Weighted Anderson clusters for the spin-(½, 1) Heisenberg chain with four-spin exchange

Each cell n ∈ ℤ has spins aₙ and bₙ of lengths ½ and 1 (ħ = 1), and

H = Σₙ [aₙ·bₙ + bₙ·aₙ₊₁ − (aₙ·bₙ)(aₙ₊₁·bₙ₊₁) − (bₙ·aₙ₊₁)(bₙ₊₁·aₙ₊₂)].

Bound the ground-state energy per cell, e, by sharing each coupling among its copies in a finite cluster, equally and then optimally.

Gaps come from the printed, rounded bounds.

If the translates of K add up to H, then e is at least K's lowest level. All bounds are verified and rounded outwards. On the consecutive sites a₁, b₁, a₂, b₂, a₃ (written a₁…a₃), equal shares give

K = (1/2) (a₁·b₁ + a₂·b₂ + b₁·a₂ + b₂·a₃) − (a₁·b₁)(a₂·b₂) − (b₁·a₂)(b₂·a₃).

The sectors of K begin at −(9 + √13)/4 ≈ −3.1514 for total spin ½ (6 multiplets), −2 for 3/2 (7), 0.5 for 5/2 (4) and 0.5 for 7/2 (1). So e ≥ −3.152.

The lowest multiplet has ⟨a₁·b₁⟩ = −0.94 and ⟨a₂·b₂⟩ = −0.72; ⟨b₁·a₂⟩ = −0.72 and ⟨b₂·a₃⟩ = −0.94. To first order, moving part of a positive coupling to a copy with a higher mean raises the level. Optimizing and rounding gives

K = −0.5 a₁·b₁ + 1.5 a₂·b₂ + 1.5 b₁·a₂ − 0.5 b₂·a₃ − (a₁·b₁)(a₂·b₂) − (b₁·a₂)(b₂·a₃).

The sectors of K begin at −(7 + √21)/4 ≈ −2.896 for total spin ½, −2.657 for 3/2, −1.936 for 5/2 and 0.5 for 7/2. So e ≥ −2.896.

Matrix-product states of bond dimension χ give e ≤ −2.549 (χ = 2), −2.607 (χ = 4) and −2.611 (χ = 8 to 48). For 8 of the 13 clusters tried, picked by their results, the table has the lower bound with equal shares, that level's total spin, and the bound with optimized shares. A gap is the distance to −2.611 as a fraction of |e| ≈ 2.611.

cluster | spins | states | equal shares | total spin | gap | optimized | gap | time
b₁…b₃ | 5 | 108 | −2.75 | 2 | 5.3% | −2.750 | 5.3% | 0.01 s
a₁…b₃ | 6 | 216 | −2.840 | 3/2 | 8.8% | −2.733 | 4.7% | 0.06 s
b₁…b₄ | 7 | 648 | −2.679 | 5/2 | 2.6% | −2.645 | 1.3% | 0.2 s
a₁…b₄ | 8 | 1296 | −2.765 | 2 | 5.9% | −2.644 | 1.3% | 0.3 s
a₁…a₅ | 9 | 2592 | −2.858 | 3/2 | 9.5% | −2.644 | 1.3% | 0.9 s
b₁…b₅ | 9 | 3888 | −2.658 | 3 | 1.8% | −2.630 | 0.73% | 6 s
b₁…a₆ | 10 | 7776 | −2.730 | 5/2 | 4.6% | −2.630 (unconverged) | 0.73% | 7 s
a₁…a₆ | 11 | 15552 | −2.803 | 2 | 7.4% | −2.629 (unconverged) | 0.69% | 10 s

So −2.629 ≤ e ≤ −2.611. The lower bound comes from the row a₁…a₆, by a separate certificate that is not printed. Optimized, b₁…b₄ already beats the −2.658 of nine spins with equal shares. On a₁…a₅ optimizing gains 0.214. With the rest kept equal, reweighting aₙ·bₙ and bₙ·aₙ₊₁ alone recovers 78% of the unrounded gain; (aₙ·bₙ)(aₙ₊₁·bₙ₊₁) and (bₙ·aₙ₊₁)(bₙ₊₁·aₙ₊₂) alone, 52% (separate gains need not add up).

On b₁…b₅, the rounded shares below, listed from left to right, prove e ≥ −2.630. At the optimum, some state of the lowest level gives all copies of a term one mean. The means are uncertified.

term | copies' means at equal shares | new shares | common mean at the optimum | trial state
aₙ·bₙ | −0.68, −0.69, −0.73, −0.76 | 0.18, 0.86, 0.31, −0.35 | −0.714 | −0.713
bₙ·aₙ₊₁ | −0.76, −0.73, −0.69, −0.68 | −0.35, 0.32, 0.86, 0.17 | −0.714 | −0.713
(aₙ·bₙ)(aₙ₊₁·bₙ₊₁) | 0.59, 0.60, 0.65 | 0.11, −0.47, −0.64 | 0.601 | 0.592
(bₙ·aₙ₊₁)(bₙ₊₁·aₙ₊₂) | 0.65, 0.60, 0.59 | −0.64, −0.47, 0.11 | 0.601 | 0.592

Periodic rings have the uncertified energies per cell −2.6242 for 4 cells (inside [−2.629, −2.611]), −2.6150 for 5 (inside) and −2.6126 for 6 (inside).

With coupling J on (aₙ·bₙ)(aₙ₊₁·bₙ₊₁) and (bₙ·aₙ₊₁)(bₙ₊₁·aₙ₊₂), the cluster a₁…a₃ has these rounded best shares. The upper bounds use χ ≤ 16.

J | equal-share bound | shares of aₙ·bₙ | bₙ·aₙ₊₁ | e ≥ | e ≤
−0.25 | −2.049 | −0.125, 1.125 | 1.125, −0.125 | −1.839 | −1.735
−0.5 | −2.413 | −0.25, 1.25 | 1.25, −0.25 | −2.186 | −2.023
−1.5 | −3.901 | −0.75, 1.75 | 1.75, −0.75 | −3.620 | −3.206
−2 | −4.658 | −1, 2 | 2, −1 | −4.351 | −3.805